Particular solutions in a notched hexagon

The vertices are A(0, 0), B(5, 0), C(4, 2), D(3, 2), E(1, 1) and F(0, 1), anticlockwise. Enclose the lowest eigenvalues of the continuum −∇² with hard walls.

Bounds are rounded outwards (lower ones down, upper ones up), and the relative error ε is rounded up.

In polar coordinates about a corner, with θ = 0 on the next side and continuous across the polygon, write [ν] = J_ν(1.99r) sin νθ. If ν is a multiple of 180°/angle, this vanishes on both adjacent sides. The sum u of the terms below solves −∇²u = 1.99²u exactly, and is fitted to be small on the walls. Every fit starts from an accurate finite-element estimate of the level.

corner | angle | terms | r, θ at (3.2, 1) | value there
A | 90° | −1.07[2] + 0.52[4] | 3.353, 17.4° | 0.30665
B | 63.43° | 1.44[2.838] | 2.059, 34.4° | 0.62899
C | 116.57° | 2.14[1.544] + 2.11[3.088] + 2.66[4.633] | 1.281, 51.3° | 1.17698
D | 153.43° | 0.55[1.173] − 0.76[2.346] − 1.83[3.519] | 1.020, 74.7° | 0.41776
E | 206.57° | −0.16[0.871] + 0.68[1.743] − 0.59[2.614] + 3.12[3.486] + 0.02[4.357] | 2.200, 180.0° | −1.53794
F | 90° | 2.13[2] − 3.01[4] | 3.200, 90.0° | 0

side | u at its midpoint, corner by corner | proved bound on its size along the side
AB | −0.843 − 0.362 + 0.113 + 1.093 = 0.001 | 0.026
BC | −0.1902 − 0.0763 + 0.2728 = 0.0063 | 0.018
CD | 0.049 + 0.238 − 0.336 + 0.056 = 0.007 | 0.025
DE | 0.052 − 0.195 + 1.218 − 1.079 = −0.004 | 0.033
EF | −0.3671 − 0.0787 + 0.2176 + 0.2299 = 0.0017 | 0.018
FA | 0.044 − 0.421 + 0.358 = −0.019 | 0.021

On the disc of radius 0.95 about (3.2, 1), the angular mean of u is 0.992 J₀(1.99r), whose square integrates to 0.992²π×0.95²(J₀² + J₁²), with J₀ = 0.287 and J₁ = 0.581 at the rim. So ‖u‖ ≥ 1.08. Then ε = (wall maximum)√area/‖u‖ ≤ 0.033√7/1.08 ≤ 0.081, and Moler–Payne puts a level between 1.99²/(1 ± ε), in [3.66, 4.31]. It is λ₁, since finite elements prove λ₂ ≥ 6.90. Longer sums, with the wavenumber refitted, give:

terms | relative error ε | lower | upper | time
24 | 0.0054 | 3.930 | 3.974 | 0.4 s
32 | 0.00016 | 3.9508 | 3.9522 | 0.5 s
40 | 2.5×10⁻⁵ | 3.95139 | 3.95159 | 0.6 s
48 | 1.3×10⁻⁵ | 3.95143 | 3.95155 | 0.7 s

With one corner left out and all 40 terms placed at the others, ε is 0.027 without D (ν = 1.173), 0.015 without E (ν = 0.871), 0.0090 without C (ν = 1.544), 0.00013 without B (ν = 2.838), 3.4×10⁻⁵ without A (ν = 2) and 2.5×10⁻⁵ without F (ν = 2).

Higher levels are enclosed in the same way, and numbered by finite-element bounds on their neighbours.

level | the one before ≤ | the next ≥ | ε, 48 terms | enclosure
2 | 3.96 | 10.0 | 4.9×10⁻⁵ | 6.97068 to 6.97137
3 | 6.98 | 11.7 | 0.00027 | 10.1523 to 10.1579
4 | 10.2 | 13.5 | 0.00059 | 11.919 to 11.934